Bose–Hubbard model on the plane of coupled ladders at filling 3

Each site of the infinite plane of coupled ladders (a square lattice whose horizontal bonds are, column by column, rungs and links) holds any number of bosons, n = b†b. A site has 2 leg bonds, 1 rung bond and 1 link bond.
H = −Σ_leg K_ij − ¼ Σ_rung K_ij − ½ Σ_link K_ij + Σ u_i, with K_ij = b_i†b_j + h.c. and u = 10n(n − 1).
Bound e, the lowest energy per site at mean density ⟨n⟩ = 3.

Bounds and percentage ranges are rounded outwards (lower ends down, upper ends up). Gaps and other percentages come from the printed numbers.

Anderson's bound writes H as a sum of overlapping cluster Hamiltonians h, each at least its lowest level. A chemical potential handles the density: replacing u by v = u − 43n shifts e by −129. Each h conserves N = Σ n, so small N can be diagonalized (levels at or near the minimum are rounded down, to certified floors). For the tail of large N, h is bounded by a sum of one-site floors, since ±K_ij ≤ n_i + n_j.
A leg bond has h = −K₁₂ + (4/11)(v₁ + v₂). On |3, 3⟩, |4, 2⟩, |5, 1⟩, |6, 0⟩ (symmetrized) it is [−552/11, −2√6, 0, 0; −2√6, −472/11, −√10, 0; 0, −√10, −232/11, −√6; 0, 0, −√6, 168/11]. For N = 0…6 the lowest levels are 0, −16.636, −31.786, −41.816, −49.404, −52.538, −52.712. For whole n the floor is (40/11)n² − (223/11)n ≥ 5n − 474/11 on each end, so h ≥ 5N − 948/11, which is at least −51.1819 from N = 7 on.
A rung bond has 1/4 times the h of a leg bond.
A link bond has 1/2 times the h of a leg bond.
So e ≥ 129 − 52.712 + 1/2 × (−13.178) + 1/2 × (−26.356) ≥ 56.521.

Trial states bound e from above. The best Gutzwiller product of one-site states that was found has probabilities P(0), P(1), … ≈ <0.001, 0.002, 0.138, 0.722, 0.135, 0.003, <0.001, … with |⟨b⟩| = 1.24. From its unrounded amplitudes, on-site energy 62.944 and hopping −4.244 give e ≤ 58.700. Products of clusters of 2 sites, holding 1/2 of the leg bonds, give 58.553. Those of 4 sites, holding 3/4 of the leg bonds, give 58.466.

In the table, a cluster's bonds first have equal weights within a class, each with its share of its ends. Then each u, n and bond gets its own weight. The chemical potential is optimized for every entry. Sectors up to the listed N are certified one by one, on symmetric states, which hold the lowest level by Perron–Frobenius. A star is all the bonds at one site. An asterisk means that the tail's floor is reached, so a higher N could do better. Gaps from the reweighted bounds to 58.466 are relative to T = 4.29, the size of the hopping energy in the cluster product.
clusters | sites | N ≤ | states in the largest sector | e ≥ (equal) | e ≥ (reweighted) | gap | seconds
bonds | 2, 2, 2 | 24 | 13 | 56.521 | 56.521 | 45% | 0.4
4-rings | 4, 4 | 16 | 249 | 57.377 | 57.397 | 25% | 0.8
stars | 5 | 24 | 11011 | 57.731 | 57.817* | 15% | 17

For the stars, leaving the weights of n or of u unoptimized gives 57.744 or 57.731. With all weights free, also making equivalent sites agree on every P(n) up to n = 6 adds nothing visible. Thus 57.817 ≤ e ≤ 58.466, and the Gutzwiller bound is too high by 5.4% to 21% of T.

With the hopping scaled by s, using reweighted 4-rings:
s | e ≥ | Gutzwiller e ≤ | its largest |⟨b⟩|
1/4 | 59.828 | 60.000 | 0
1/2 | 59.318 | 60.000 | 0
3/4 | 58.490 | 59.614 | 1.03
5/4 | 56.108 | 57.541 | 1.34
3/2 | 54.685 | 56.240 | 1.40
2 | 51.583 | 53.373 | 1.48
As e is concave in s, the true hopping energy at s = 1 is at least (51.583 − 58.466)/1 = −6.883 and at most (58.466 − 59.828)/0.75 = −1.816.